Zero-energy scattering off a soft barrier

(a) In three dimensions H = −∇² + V (ħ²/2m = 1), with V = 12 + 36r² for r < 1 and V = 0 beyond. The regular zero-energy solution with ℓ = 0 has the radial part 1 − a/r outside. Enclose a.
(b) The regular zero-energy solution with ℓ = 1 has the radial part r(1 − a/r³) outside. The rest is as in (a).
(c) The regular zero-energy solution with ℓ = 2 has the radial part r²(1 − a/r⁵) outside. The rest is as in (a).

Bounds are rounded outwards (lower ones down, upper ones up). Gaps and percentages come from the rounded numbers as printed.

(a) Write that part as f. Then f + Kf = 1, where K takes each rⁿ in Vf to (n + 3 − rⁿ⁺²)/((n + 2)(n + 3)). K is positive for the product (f, g) = ∫Vfg r²dr, and a = (1, (1 + K)⁻¹1). The Born terms are mₖ = (1, Kᵏ1).

m₀ = (1, 1) = 4 + 36/5 = 56/5. As K ≥ 0, a ≤ 56/5 = 11.2.

K1 = 15 − 2r² − 9r⁴/5, so m₁ = (1, K1) = 60 + 516/5 − 468/35 − 36/5 = 4992/35. Schwinger's a ≥ 2(1, g) − (g, (1 + K)g) with constant g gives a ≥ m₀²/(m₀ + m₁) = (56/5)²/(5384/35) = 2744/3365 > 0.815.

m₂ = (K1, K1) = 900 + 1476 − 2760/7 − 952/5 + 7452/275 + 2916/325 = 45730304/25025. The same step on m₀ − a = (1, K(1 + K)⁻¹1) gives a ≤ m₀ − m₁²/(m₁ + m₂) = 56/5 − (4992/35)²/(49299584/25025) < 0.874.

So 0.815 ≤ a ≤ 0.874, a gap of 7.0% of a itself. Numerically (uncertified) a ≈ 0.8468. On the same scale the lower bound misses it by 3.8%, and the upper bounds 11.200 and 0.874 by 1223% and 3.2%. The partial sums of the Born series Σ(−1)ᵏmₖ are 11.2, −131 and 1696, and it diverges, since its terms have begun to grow.

(b) Write that part as rf. Then f + Kf = 1, where K takes each rⁿ in Vf to ((n + 5)/3 − rⁿ⁺²)/((n + 2)(n + 5)). K is positive for the product (f, g) = (1/3)∫Vfg r⁴dr, and a = (1, (1 + K)⁻¹1).

m₀ = (1, 1) = 4/5 + 12/7 = 88/35. As K ≥ 0, a ≤ 88/35 < 2.515.

K1 = 5 − 6r²/5 − 9r⁴/7, so m₁ = (1, K1) = 4 + 276/35 − 76/35 − 108/77 = 640/77. Schwinger's a ≥ 2(1, g) − (g, (1 + K)g) with constant g gives a ≥ m₀²/(m₀ + m₁) = (88/35)²/(4168/385) = 10648/18235 > 0.583.

m₂ = (K1, K1) = 20 + 36 − 3688/175 − 21816/1925 + 10692/3185 + 324/245 = 4952576/175175. The same step on m₀ − a = (1, K(1 + K)⁻¹1) gives a ≤ m₀ − m₁²/(m₁ + m₂) = 88/35 − (640/77)²/(6408576/175175) < 0.626.

So 0.583 ≤ a ≤ 0.626, a gap of 7.0% of a itself. Numerically (uncertified) a ≈ 0.6118. On the same scale the lower bound misses it by 4.7%, and the upper bounds 2.515 and 0.626 by 311% and 2.3%. The partial sums of the Born series Σ(−1)ᵏmₖ are 2.51, −5.80 and 22.5, and it diverges, since its terms have begun to grow.

(c) Write that part as r²f. Then f + Kf = 1, where K takes each rⁿ in Vf to ((n + 7)/5 − rⁿ⁺²)/((n + 2)(n + 7)). K is positive for the product (f, g) = (1/5)∫Vfg r⁶dr, and a = (1, (1 + K)⁻¹1).

m₀ = (1, 1) = 12/35 + 4/5 = 8/7. As K ≥ 0, a ≤ 8/7 < 1.1429.

K1 = 3 − 6r²/7 − r⁴, so m₁ = (1, K1) = 36/35 + 76/35 − 60/77 − 36/65 = 9344/5005. Schwinger's a ≥ 2(1, g) − (g, (1 + K)g) with constant g gives a ≥ m₀²/(m₀ + m₁) = (8/7)²/(2152/715) = 5720/13181 > 0.4339.

m₂ = (K1, K1) = 108/35 + 204/35 − 12168/2695 − 1656/637 + 172/175 + 36/85 = 9547264/2977975. The same step on m₀ − a = (1, K(1 + K)⁻¹1) gives a ≤ m₀ − m₁²/(m₁ + m₂) = 8/7 − (9344/5005)²/(15106944/2977975) < 0.4558.

So 0.4339 ≤ a ≤ 0.4558, a gap of 4.9% of a itself. Numerically (uncertified) a ≈ 0.45017. On the same scale the lower bound misses it by 3.6%, and the upper bounds 1.1429 and 0.4558 by 154% and 1.3%. The partial sums of the Born series Σ(−1)ᵏmₖ are 1.14, −0.724 and 2.48, and it diverges, since its terms have begun to grow.